A local average in the lattice gas with at most two particles to a bond on the square-kagome lattice

The infinite square-kagome lattice has sites A to F in each cell (x,y). The bonds are A–B, A–C, A–D, A–F(0,−1), B–C(1,0), B–E, B–F(0,−1), C–D, C–E(−1,0), D–E, D–F, E–F and their translates, where a bare letter means cell 0. Each site holds n = 0 to 2 particles, and cᵢⱼ is 1 if nᵢ + nⱼ > 2 and otherwise 0. The Boltzmann weight has a factor (1 − cᵢⱼ) for each bond and (1/2)^nᵢ for each site. Bound ⟨nᵢ⟩ on site E, averaged over the lattice's symmetries, in any periodic Gibbs state.

Bounds are rounded outwards (lower ones down, upper ones up), and the gaps between them come from the printed numbers.

Averaging over lattice symmetries keeps a state Gibbs. In a Gibbs state any finite set of free sites has Boltzmann probabilities given its boundary (the Dobrushin–Lanford–Ruelle equations), but the boundary's distribution is unknown. So any quantity's average lies between its least and greatest conditional mean, and terms that average to zero by symmetry may be added to it first. The tables give these conditional means, with one boundary state for each distinct row of means, and in each ⟨X⟩ is the wanted average. Boundary states that break an exclusion, or leave the free sites no allowed state, cannot occur and are left out.

Let site 0 = A be free, with the boundary 1 = B, 2 = C, 3 = D, 4 = F(0,−1). Take X = n₀ and Y = (n₁ + n₃)/2. By symmetry ⟨X⟩ = ⟨Y⟩.
boundary | odds 0:1:2 | X | Y | X − (X − Y) | X − (4/21)(X − Y)
0000 | 4:2:1 | 4/7 | 0 | 0 | 68/147
0001 | 2:1:0 | 1/3 | 0 | 0 | 0.270
0002 | 1:0:0 | 0 | 0 | 0 | 0
0010 | 2:1:0 | 1/3 | 1/2 | 0.500 | 0.365
0012 | 1:0:0 | 0 | 1/2 | 0.500 | 0.095
0020 | 1:0:0 | 0 | 1 | 1.000 | 0.190
1010 | 2:1:0 | 1/3 | 1 | 1.000 | 0.460
1020 | 1:0:0 | 0 | 3/2 | 1.500 | 0.286
2020 | 1:0:0 | 0 | 2 | 2.000 | 0.381
X − (X − Y) is least at 0000, 0001 and 0002, so ⟨X⟩ ≥ 0. X − (4/21)(X − Y) is greatest at 0000, so ⟨X⟩ ≤ 68/147.

Let sites 0 = A and 1 = B be free, with the boundary 2 = C, 3 = D, 4 = F(0,−1), 5 = C(1,0), 6 = E. Take X = (n₀ + n₁)/2 and Y = (n₃ + n₆)/2. By symmetry ⟨X⟩ = ⟨Y⟩.
boundary | odds 00:01:02:10:11:20 | X | Y | X − (X − Y) | X − (1/9)(X − Y)
00000 | 4:2:1:2:1:1 | 5/11 | 0 | 0 | 0.404
00001 | 4:2:0:2:1:1 | 2/5 | 1/2 | 0.500 | 37/90
00002 | 4:0:0:2:0:1 | 2/7 | 1 | 1.000 | 0.365
00010 | 4:2:0:2:1:1 | 2/5 | 0 | 0 | 0.356
00020 | 4:0:0:2:0:1 | 2/7 | 0 | 0 | 0.254
00100 | 4:2:0:2:1:0 | 1/3 | 0 | 0 | 0.296
00101 | 4:2:0:2:1:0 | 1/3 | 1/2 | 0.500 | 0.352
00102 | 2:0:0:1:0:0 | 1/6 | 1 | 1.000 | 0.259
00120 | 2:0:0:1:0:0 | 1/6 | 0 | 0 | 0.148
00200 | 1:0:0:0:0:0 | 0 | 0 | 0 | 0
00201 | 1:0:0:0:0:0 | 0 | 1/2 | 0.500 | 0.056
00202 | 1:0:0:0:0:0 | 0 | 1 | 1.000 | 0.111
01001 | 4:2:0:2:1:0 | 1/3 | 1 | 1.000 | 0.407
01020 | 2:0:0:1:0:0 | 1/6 | 1/2 | 0.500 | 0.204
X − (X − Y) is least at 00000, 00010 and four other rows, so ⟨X⟩ ≥ 0. X − (1/9)(X − Y) is greatest at 00001, so ⟨X⟩ ≤ 37/90.

Using every such identity gives a linear program for the boundary states' probabilities. Each row below adds one set of free sites, which replaces any that it contains. Gaps are relative to |⟨nᵢ⟩|, which is 0.346 at the last row's midpoint.
region added | unknowns | ⟨nᵢ⟩ ≥ | ⟨nᵢ⟩ ≤ | gap | time
each single site | 34 | 0.283 | 0.426 | 41% | 0.01 s
A, B | 67 | 0.303 | 0.384 | 23% | 0.01 s
A, C | 162 | 0.3441 | 0.3483 | 1.2% | 0.03 s
A, B, D | 180 | 0.3441 | 0.3479 | 1.1% | 0.04 s
B(−1,0), A, C | 243 | 0.3441 | 0.3479 | 1.1% | 0.04 s
A, B, D, E | 192 | 0.3441 | 0.3479 | 1.1% | 0.03 s
A, B, C, D, E | 261 | 0.3456 | 0.3470 | 0.40% | 0.1 s
A, B, D, E, A(1,0), C(1,0) | 486 | 0.34604 | 0.34645 | 0.12% | 0.8 s

In row 7, the range is [0.0000, 0.4546] from one region and its own symmetries alone, [0.3331, 0.3528] with identities between single sites and [0.3454, 0.3472] with those between pairs. The largest shifts, in total variation, that each neighbour alone can cause in a site's distribution sum to as much as 4×3/7 ≈ 1.71, so Dobrushin's criterion does not apply. With the weight (1/2)^(nᵢ) changed to w^(nᵢ), row 7 gives [0.1845, 0.1848] at w = 1/5, [0.2692, 0.2699] at w = 1/3, [0.4027, 0.4050] at w = 2/3 and [0.4398, 0.4432] at w = 4/5.